Ising diamond chain, with J₁, J₂, J₃, J₄, J₅ and h

Each cell of an infinite diamond chain has spins a, b and c, each ±1. A prime marks a spin of the previous cell. The energy is the sum over cells of w = J₁bc + J₂(ab + ac′) + J₃(ac + ab′) + J₄(bc′ + cb′) + J₅aa′b′c′ − h(a + b + c). Bound the least energy per cell, E₀, over all sequences, for (J₁, J₂, J₃, J₄, J₅, h) = (−1, 2, 2, 2, 2, 4), (−3, −3, 2, 2, 2, 3) and (2, 1, 2, −1, 2, 5).

A sequence is a walk v → v′ on 8 states, the last cell, and w(x) is the cost of appending x. For any function u, u(v′) − u(v) telescopes, so E₀ ≥ min [w + u(v′) − u(v)] over all steps. Any cycle's mean cost is an upper bound, and the best u reaches the minimum mean cycle.

For (−1, 2, 2, 2, 2, 4), no step is cheaper than appending +++ to −−−, so E₀ ≥ −1 − 4 − 2 − 12 = −19. Let fₖ(v) = min [w + fₖ₋₁(v′)], with f₀ = 0, be the least cost of k steps from v.

v | w(+++) | w(++−) | w(+−+) | w(+−−) | w(−++) | w(−+−) | w(−−+) | w(−−−) | f₁ | f₂ | f₃ | f₄
+++ | 1 | 3 | 3 | 1 | −11 | −1 | −1 | 5 | −11 | −18 | −29 | −40
++− | −11 | −9 | −1 | −3 | −7 | 3 | 11 | 17 | −11 | −22 | −31 | −40
+−+ | −11 | −1 | −9 | −3 | −7 | 11 | 3 | 17 | −11 | −22 | −31 | −40
+−− | −15 | −5 | −5 | 1 | −11 | 7 | 7 | 21 | −15 | −26 | −33 | −44
−++ | −3 | −1 | −1 | −3 | −7 | 3 | 3 | 9 | −7 | −18 | −29 | −36
−+− | −7 | −5 | 3 | 1 | −11 | −1 | 7 | 13 | −11 | −18 | −29 | −40
−−+ | −7 | 3 | −5 | 1 | −11 | 7 | −1 | 13 | −11 | −18 | −29 | −40
−−− | −19 | −9 | −9 | −3 | −7 | 11 | 11 | 25 | −19 | −30 | −37 | −48

Cutting the walk into free pieces of k steps gives E₀ ≥ min fₖ/k = −19, −15, −37/3, −12. Karp's algorithm finds the cycle (+++ −++ +−−), which gives E₀ ≤ −29/3, leaving gaps of 27%, 15%, 7.7%, 6.7%. Gaps are relative to the full range of the energy per cell, from the minimum to the maximum mean cycle, 104/3. Take u = min [fₖ + (29/3)k] over k = 0 to 4. Then no excess Δ = w + u(v′) − u(v) + 29/3 is negative:

v | u | Δ(+++) | Δ(++−) | Δ(+−+) | Δ(+−−) | Δ(−++) | Δ(−+−) | Δ(−−+) | Δ(−−−)
+++ | −4/3 | 32/3 | 34/3 | 34/3 | 16/3 | 0 | 26/3 | 26/3 | 16/3
++− | −8/3 | 0 | 2/3 | 26/3 | 8/3 | 16/3 | 14 | 22 | 56/3
+−+ | −8/3 | 0 | 26/3 | 2/3 | 8/3 | 16/3 | 22 | 14 | 56/3
+−− | −20/3 | 0 | 26/3 | 26/3 | 32/3 | 16/3 | 22 | 22 | 80/3
−++ | 0 | 16/3 | 6 | 6 | 0 | 8/3 | 34/3 | 34/3 | 8
−+− | −4/3 | 8/3 | 10/3 | 34/3 | 16/3 | 0 | 26/3 | 50/3 | 40/3
−−+ | −4/3 | 8/3 | 34/3 | 10/3 | 16/3 | 0 | 50/3 | 26/3 | 40/3
−−− | −32/3 | 0 | 26/3 | 26/3 | 32/3 | 40/3 | 30 | 30 | 104/3

Δ vanishes along +−− → +++ → −++ → +−−, which repeats (+++ −++ +−−), so E₀ = (3J₁ − 2J₂ − 2J₃ − 2J₄ − J₅ − 3h)/3 = −29/3. No other cycle ties. A cheapest fault, …(+++ −++ +−−) +++ −++ −++ +−− (+++ −++ +−−)…, pays 8/3 on −++ → −++. Now vary J₂ alone. As E₀ is concave, certificates at the crossings and limits (not shown) prove the whole table.

a ground state | E₀ | range
(+++) | 2J₂ − 3 | J₂ ≤ −3
(++−) | −9 | −3 ≤ J₂ ≤ 1
(+++ −++ +−−) | (−25 − 2J₂)/3 | 1 ≤ J₂ ≤ 4
(−++) | −3 − 2J₂ | J₂ ≥ 4

For (−3, −3, 2, 2, 2, 3), no step is cheaper than appending +++ to +−+, so E₀ ≥ −3 − 6 − 2 − 9 = −20.

v | w(+++) | w(++−) | w(+−+) | w(+−−) | w(−++) | w(−+−) | w(−−+) | w(−−−) | f₁ | f₂ | f₃ | f₄
+++ | −8 | −4 | 6 | −2 | −2 | 10 | 0 | 0 | −8 | −18 | −26 | −36
++− | −10 | −6 | 12 | 4 | −8 | 4 | 2 | 2 | −10 | −20 | −28 | −38
+−+ | −20 | −8 | −6 | −6 | 2 | 22 | 4 | 12 | −20 | −28 | −38 | −46
+−− | −14 | −2 | 8 | 8 | −12 | 8 | −2 | 6 | −14 | −24 | −32 | −42
−++ | −12 | −8 | 2 | −6 | 2 | 14 | 4 | 4 | −12 | −20 | −30 | −38
−+− | −6 | −2 | 16 | 8 | −12 | 0 | −2 | −2 | −12 | −24 | −32 | −42
−−+ | −16 | −4 | −2 | −2 | −2 | 18 | 0 | 8 | −16 | −24 | −34 | −42
−−− | −18 | −6 | 4 | 4 | −8 | 12 | 2 | 10 | −18 | −26 | −36 | −44

So E₀ ≥ min fₖ/k = −20, −14, −38/3, −23/2. Karp's algorithm finds the cycle (+++ −−−), which gives E₀ ≤ −9, leaving gaps of 39%, 18%, 13%, 8.9%. Gaps are relative to the full range, 28. Take u = min [fₖ + 9k] over k = 0 to 4. Then no excess Δ = w + u(v′) − u(v) + 9 is negative:

v | u | Δ(+++) | Δ(++−) | Δ(+−+) | Δ(+−−) | Δ(−++) | Δ(−+−) | Δ(−−+) | Δ(−−−)
+++ | 0 | 1 | 3 | 4 | 1 | 4 | 13 | 2 | 0
++− | −2 | 1 | 3 | 12 | 9 | 0 | 9 | 6 | 4
+−+ | −11 | 0 | 10 | 3 | 8 | 19 | 36 | 17 | 23
+−− | −6 | 1 | 11 | 12 | 17 | 0 | 17 | 6 | 12
−++ | −3 | 0 | 2 | 3 | 0 | 11 | 20 | 9 | 7
−+− | −6 | 9 | 11 | 20 | 17 | 0 | 9 | 6 | 4
−−+ | −7 | 0 | 10 | 3 | 8 | 11 | 28 | 9 | 15
−−− | −9 | 0 | 10 | 11 | 16 | 7 | 24 | 13 | 19

Δ vanishes along −−− → +++ → −−−, which repeats (+++ −−−), so E₀ = J₁ − 2J₄ − J₅ = −9. The only other such cycle, (+−− −++), shares no state with it, so there is no residual entropy. Now vary J₂ alone.

a ground state | E₀ | range
(+++) | 2J₂ − 2 | J₂ ≤ −7/2
(+++ −−−) | −9 | −7/2 ≤ J₂ ≤ −1/2
(+++ −++ +−−) | (−28 − 2J₂)/3 | −1/2 ≤ J₂ ≤ 4
(−++) | −4 − 2J₂ | J₂ ≥ 4

For (2, 1, 2, −1, 2, 5), no step is cheaper than appending −++ to +++, so E₀ ≥ 2 − 2 − 4 − 2 − 2 − 5 = −13.

v | w(+++) | w(++−) | w(+−+) | w(+−−) | w(−++) | w(−+−) | w(−−+) | w(−−−) | f₁ | f₂ | f₃ | f₄
+++ | −7 | −3 | −1 | 11 | −13 | −1 | −3 | 17 | −13 | −24 | −37 | −48
++− | −11 | −7 | −9 | 3 | −5 | 7 | 1 | 21 | −11 | −24 | −35 | −48
+−+ | −13 | −13 | −7 | 1 | −3 | 5 | 7 | 23 | −13 | −26 | −37 | −50
+−− | −9 | −9 | −7 | 1 | −3 | 5 | 3 | 19 | −9 | −22 | −33 | −46
−++ | −11 | −7 | −5 | 7 | −9 | 3 | 1 | 21 | −11 | −24 | −35 | −48
−+− | −7 | −3 | −5 | 7 | −9 | 3 | −3 | 17 | −9 | −20 | −33 | −44
−−+ | −9 | −9 | −3 | 5 | −7 | 1 | 3 | 19 | −9 | −22 | −33 | −46
−−− | −13 | −13 | −11 | −3 | 1 | 9 | 7 | 23 | −13 | −26 | −37 | −50

So E₀ ≥ min fₖ/k = −13, −13, −37/3, −25/2. Karp's algorithm finds the cycle (+++ −++), which gives E₀ ≤ −12, leaving gaps of 2.9%, 2.9%, 0.95%, 1.4%. Gaps are relative to the full range, 35. Take u = min [fₖ + 12k] over k = 0 to 4. Then no excess Δ = w + u(v′) − u(v) + 12 is negative:

v | u | Δ(+++) | Δ(++−) | Δ(+−+) | Δ(+−−) | Δ(−++) | Δ(−+−) | Δ(−−+) | Δ(−−−)
+++ | −1 | 5 | 10 | 10 | 24 | 0 | 12 | 10 | 28
++− | 0 | 0 | 5 | 1 | 15 | 7 | 19 | 13 | 31
+−+ | −2 | 0 | 1 | 5 | 15 | 11 | 19 | 21 | 35
+−− | 0 | 2 | 3 | 3 | 13 | 9 | 17 | 15 | 29
−++ | 0 | 0 | 5 | 5 | 19 | 3 | 15 | 13 | 31
−+− | 0 | 4 | 9 | 5 | 19 | 3 | 15 | 9 | 27
−−+ | 0 | 2 | 3 | 7 | 17 | 5 | 13 | 15 | 29
−−− | −2 | 0 | 1 | 1 | 11 | 15 | 23 | 21 | 35

Δ vanishes along −++ → +++ → −++, which repeats (+++ −++), so E₀ = J₁ + 2J₄ − J₅ − 2h = −12. No other cycle ties. A cheapest fault, …(+++ −++) −++ (+++ −++)…, pays 3 on −++ → −++. Now vary h ≥ 0 alone.

a ground state | E₀ | range
(++− +−+) | −6 − h | 0 ≤ h ≤ 4
(+++ −++) | −2 − 2h | 4 ≤ h ≤ 10
(+++) | 8 − 3h | h ≥ 10